The 0–0 Franck–Condon factor for ⁶⁹Ga¹⁶O → ⁶⁹Ga¹⁶O⁺

In the photoionization of ⁶⁹Ga¹⁶O, each electronic state has a vibrational Hamiltonian H = −B d²/dρ² + V on ρ = r/rₑ > 0, where r is the bond length and z = 1 − 1/ρ. In cm⁻¹, for the reduced mass 12.982 u, without rotation or electron spin:

⁶⁹Ga¹⁶O (²Σ⁺): rₑ = 1.721 Å, B = 0.4384, V = 293600z² − 484000z³ + 29000z⁴ + 303000z⁵ + 3900000z⁶, fitted to B3LYP/def2-TZVPP energies from 1.52 to 2.10 Å.
⁶⁹Ga¹⁶O⁺ (³Π): rₑ = 1.912 Å, B = 0.3552, V = 113000z² − 408000z³ + 55000z⁴ + 112000z⁵ + 8000000z⁶, fitted to B3LYP/def2-TZVPP energies from 1.75 to 2.24 Å.

Outside those ranges each V is only made to keep a single well. These rounded numbers define the problem. Use energy bounds to enclose q, the squared overlap in r of the two exact ground states. All claims are about this model, not about experiment.

Bounds, including any figure marked "at least", are rounded outwards (lower ones down, upper ones up), with Eckart's ε − L and α rounded up, and β − L down. Percentages, ratios and ⟨V⟩ (as ε less the kinetic energy) come from the printed numbers, but ε − L for several functions does not.

If a trial state has energy ε, and L ≤ E₀ and ε < β ≤ E₁, then Eckart's inequality limits its angle α from the ground state: sin²α ≤ (ε − L)/(β − L), in radians. A better L is Temple's, ε − σ²/(β − ε), where σ² is the energy variance. Kratzer's potential D(z − η)² supplies a first L, and β, through its levels D(1 − η)²(1 − g/n²), with g = D/B and n = v + ½ + √(g + ¼).

For ⁶⁹Ga¹⁶O, V ≥ 191100(z − 0.0004)² − 0.09 (g = 435900) gives L = 288.9, and V ≥ 192000(z − 0.002)² − 3 gives β = 861. The state ρ^817.24 exp(−815ρ) has kinetic energy 0.4384·815²/1633.48 = 178.267 and ⟨V⟩ ≈ 179.297, so ε ≤ 357.564. Then sin²α ≤ 68.7/572.1, and α ≤ 0.354. Its energy variance is 319.9, so Temple's bound is L = 356.927, which gives sin²α ≤ 0.637/504.0 and α ≤ 0.0356. On a grid, uncertified, α = 0.0084.

For ⁶⁹Ga¹⁶O⁺, V ≥ 46600(z − 0.00203)² − 0.33 (g = 131190) gives L = 127.6, and V ≥ 48000(z − 0.006)² − 3 gives β = 381.7. The state ρ^552.74 exp(−549ρ) has kinetic energy 0.3552·549²/1104.48 = 96.93 and ⟨V⟩ ≈ 100.14, so ε ≤ 197.07. Then sin²α ≤ 69.5/254.1, and α ≤ 0.551. Its energy variance is 724.2, so Temple's bound is L = 193.14, which gives sin²α ≤ 3.93/188.5 and α ≤ 0.145. On a grid, uncertified, α = 0.024.

In r the trial states decay as exp(−473.56188r) and exp(−287.13389r), and peak at 1.7257 and 1.9250 Å. With I(n, k) = Γ(n)/kⁿ their overlap is

I(1370.98, 760.69577)/√(I(1635.48, 947.12376)·I(1106.48, 574.26778)) ≈ 0.1386 ≈ cos 1.4317.

Angles between states obey the triangle inequality, so with Temple's bounds the exact states are 1.4317 ± 0.1806 apart, and 0.000 ≤ q ≤ 0.099. The table's later rows mix in neighbouring powers of ρ, equally on both sides, and θ is the angle between the two trial states.

functions | L from | ε − L of ⁶⁹Ga¹⁶O | α of ⁶⁹Ga¹⁶O | ε − L of ⁶⁹Ga¹⁶O⁺ | α of ⁶⁹Ga¹⁶O⁺ | θ | q | width/0.01812 | time
1 | Kratzer | 68.7 | 0.354 | 69.5 | 0.551 | 1.4317 | [0.00, 0.75] | 4140% | –
1 | Temple | 0.637 | 0.0356 | 3.93 | 0.145 | 1.4317 | [0.000, 0.099] | 546% | 5 ms
3 | Temple | 0.636 | 0.0356 | 3.90 | 0.145 | 1.4320 | [0.000, 0.099] | 546% | 8 ms
5 | Temple | 0.000818 | 0.00128 | 0.0348 | 0.0138 | 1.43741 | [0.0139, 0.0219] | 44% | 20 ms
7 | Temple | 1.43×10⁻⁵ | 0.000169 | 0.00431 | 0.00483 | 1.437292 | [0.0164, 0.0191] | 15% | 20 ms
9 | Temple | 9.63×10⁻⁷ | 4.38×10⁻⁵ | 0.000393 | 0.00146 | 1.437292 | [0.01732, 0.01812] | 4.4% | 30 ms

Three functions gain almost nothing over one. From 1 to 9 functions the sum of Temple's two gaps shrinks 12000-fold, but that of the angles, which go as their square roots, only 120-fold. In the last row ⁶⁹Ga¹⁶O⁺ contributes 97% of the total. Harmonic states exp(−a(r − rₑ)²/2), with a₁ = 276.300 and a₂ = 154.286 Å⁻² and centres 0.191 Å apart, would give q = [2√(a₁a₂)/(a₁ + a₂)]·exp(−0.191²a₁a₂/(a₁ + a₂)) ≈ 0.02590, too high by at least 0.0077. In the Franck–Condon approximation, at least 98.1% of the transitions leave ⁶⁹Ga¹⁶O⁺ vibrationally excited. The nine functions put the zero-point energies in [357.41484, 357.41485] and [196.44310, 196.44350], so it changes by an amount in [−160.9718, −160.9713] cm⁻¹.

Gaps and ratios use the printed bounds unless stated. Intermediate decimals and uncertified values are each rounded from full precision.